Glauber dynamics of a lattice gas on the Lieb lattice

Every site of the Lieb lattice (each corner site has 4 neighbours; each edge site has 2 neighbours) has a particle (●) or none (○). A configuration's weight has a factor 1/4 per bond with both ends occupied, 1/4 per particle on corner sites and 3 per particle on edge sites. At rate 1 each site is redrawn given the rest. Bound the generator's least nonzero decay rate Δ, for all large periodic systems whose sides are multiples of 6 cells.

All bounds and ranges are rounded outwards (lower limits down, upper ones up). The percentage width comes from the printed bounds.

Dobrushin's bound. A one-site difference between two coupled copies heals at rate 1. It spreads to a neighbour no faster than its influence, the total variation by which it changes that neighbour's law. So Δ ≥ 1 − Σ influence. Throughout, outside neighbours are treated as independent, even if shared or adjacent, which only adds cases. A site's law, as one neighbour (the partner) changes, with one row for each value of its odds:
other neighbours | odds ●:○ without the partner | P(●) if the partner is ●, ○ | influence (decimals rounded up)
corner site:
●●● | 1:256 | 1/1025, 1/257 | 0.0030
●●○ | 1:64 | 1/257, 1/65 | 192/16705
●○○ | 1:16 | 1/65, 1/17 | 48/1105
○○○ | 1:4 | 1/17, 1/5 | 12/85
edge site:
● | 3:4 | 3/19, 3/7 | 36/133
○ | 3:1 | 3/7, 3/4 | 9/28
Here weighting corner and edge sites 11:5 multiplies each term by the neighbour's weight over the site's, and 1 − max((20/11)·9/28, (22/5)·12/85) gives Δ ≥ 161/425.

Pairs. Minus the generator is a sum H of projectors hₓ = 1 − (conditional average over site x), which commute unless adjacent, so H² ≥ H + Σ{h,h′} over bonds. Also {h,h′} ≥ −c(th + h′/t) for any t > 0, with c the two sites' maximal correlation given the rest. The largest distinct values:
their odds without each other | joint weights | c²
1:64, 3:4 | [[3,16], [768,1024]] | 9216²/(19·1792·771·1040) = 0.00311
1:64, 3:1 | [[3,4], [768,256]] | 2304²/(7·1024·771·260) = 0.00369
1:16, 3:4 | [[3,16], [192,256]] | 2304²/(19·448·195·272) = 0.0118
1:16, 3:1 | [[3,4], [192,64]] | 576²/(7·256·195·68) = 0.0140
1:4, 3:4 | [[3,16], [48,64]] | 576²/(19·112·51·80) = 0.0382
1:4, 3:1 | [[3,4], [48,16]] | 144²/(7·64·51·20) = 27/595
So c ≤ 0.2131. Then weighting corner and edge sites 7:5 multiplies each term by the neighbour's weight over the site's, and 1 − max((20/7)·0.2131, (14/5)·0.2131) gives Δ ≥ 0.391.

The coefficient of h may depend on the other sites, which h leaves alone. An exact check shows {h,h′} + ah + a′h′ ≥ 0 with these a, listed by the site's odds without its partner, for partner ●, ○:
corner site: 1:256 → 0.11, −0.01; 1:64 → 0.15, −0.01; 1:16 → 0.23, 0.01; 1:4 → 0.4, 0.11
edge site: 3:4 → 0.21, 0.29; 3:1 → 0.14, 0.21
Over its bonds, a site's a add up, for example, to −0.01 + 3·0.15 = 0.44 amid ●●●○ (corner); −2·0.01 + 2·0.23 = 0.44 amid ●●○○ (corner); 3·0.01 + 0.4 = 0.43 amid ●○○○ (corner); 4·0.11 = 0.44 amid ○○○○ (corner); 2·0.21 = 0.42 amid ●● (edge); 0.29 + 0.14 = 0.43 amid ●○ (edge); 2·0.21 = 0.42 amid ○○ (edge). The largest possible sum is 0.44, so Δ ≥ 0.56.

Clusters. A semidefinite program shares the products in H² among the bonds and the connected sets of k sites, so that each set's Σb{h,h′} + Σah is ≥ 0 for every boundary. Then Δ ≥ 1 − Σa, summed over the sets that contain a site.
k | shapes | boundary cases | Δ ≥ (each a constant) | Δ ≥ (each a depends on the neighbours) | unknowns in the latter | seconds
2 | 1 | 8 | 0.397 | 0.580 | 12 | 0.01
3 | 2 | 27 | 0.528 | 0.681 | 40 | 0.04
4 | 2 | 40 | 0.594 | 0.735 | 60 | 0.2
5 | 4 | 88 | 0.655 | 0.776 | 110 | 3
Without the positive products of non-neighbours, k = 5 gives 0.617.

Upper bound. Δ ≤ ⟨H²⟩/⟨H⟩ for any test function. Take Σεₓuₓ, with u = 1, 0 on ●, ○ and ε alternating in sign, of size 4:1 on corner and edge sites. With dₓ = hₓuₓ, the ratio is 1 + 2Σ_bonds Re(ε*ε′)⟨dd′⟩/Σ_sites |ε|²⟨d²⟩. Each average lies between its extremes over all boundary conditions of a surrounding patch:
patch | ⟨d²⟩ corner | ⟨d²⟩ edge | ⟨dd′⟩ | Δ ≤
6 sites (0.01 s) | 0.0086 to 0.0313 | 0.188 to 0.195 | 0.00278 to 0.00983 | 0.901
10 sites (0.01 s) | 0.0086 to 0.0105 | 0.188 to 0.191 | 0.00279 to 0.00678 | 0.838
14 sites (0.02 s) | 0.00873 to 0.00999 | 0.1885 to 0.189 | 0.00279 to 0.00325 | 0.835
20 sites (0.6 s) | 0.0088 to 0.00935 | 0.18853 to 0.18862 | 0.00281 to 0.00298 | 0.830
Per cell, the last is 1 + (−32·0.00281)/(16·0.00935 + 2·0.18862). So 0.776 ≤ Δ ≤ 0.830, a width of 6.5% of the upper bound.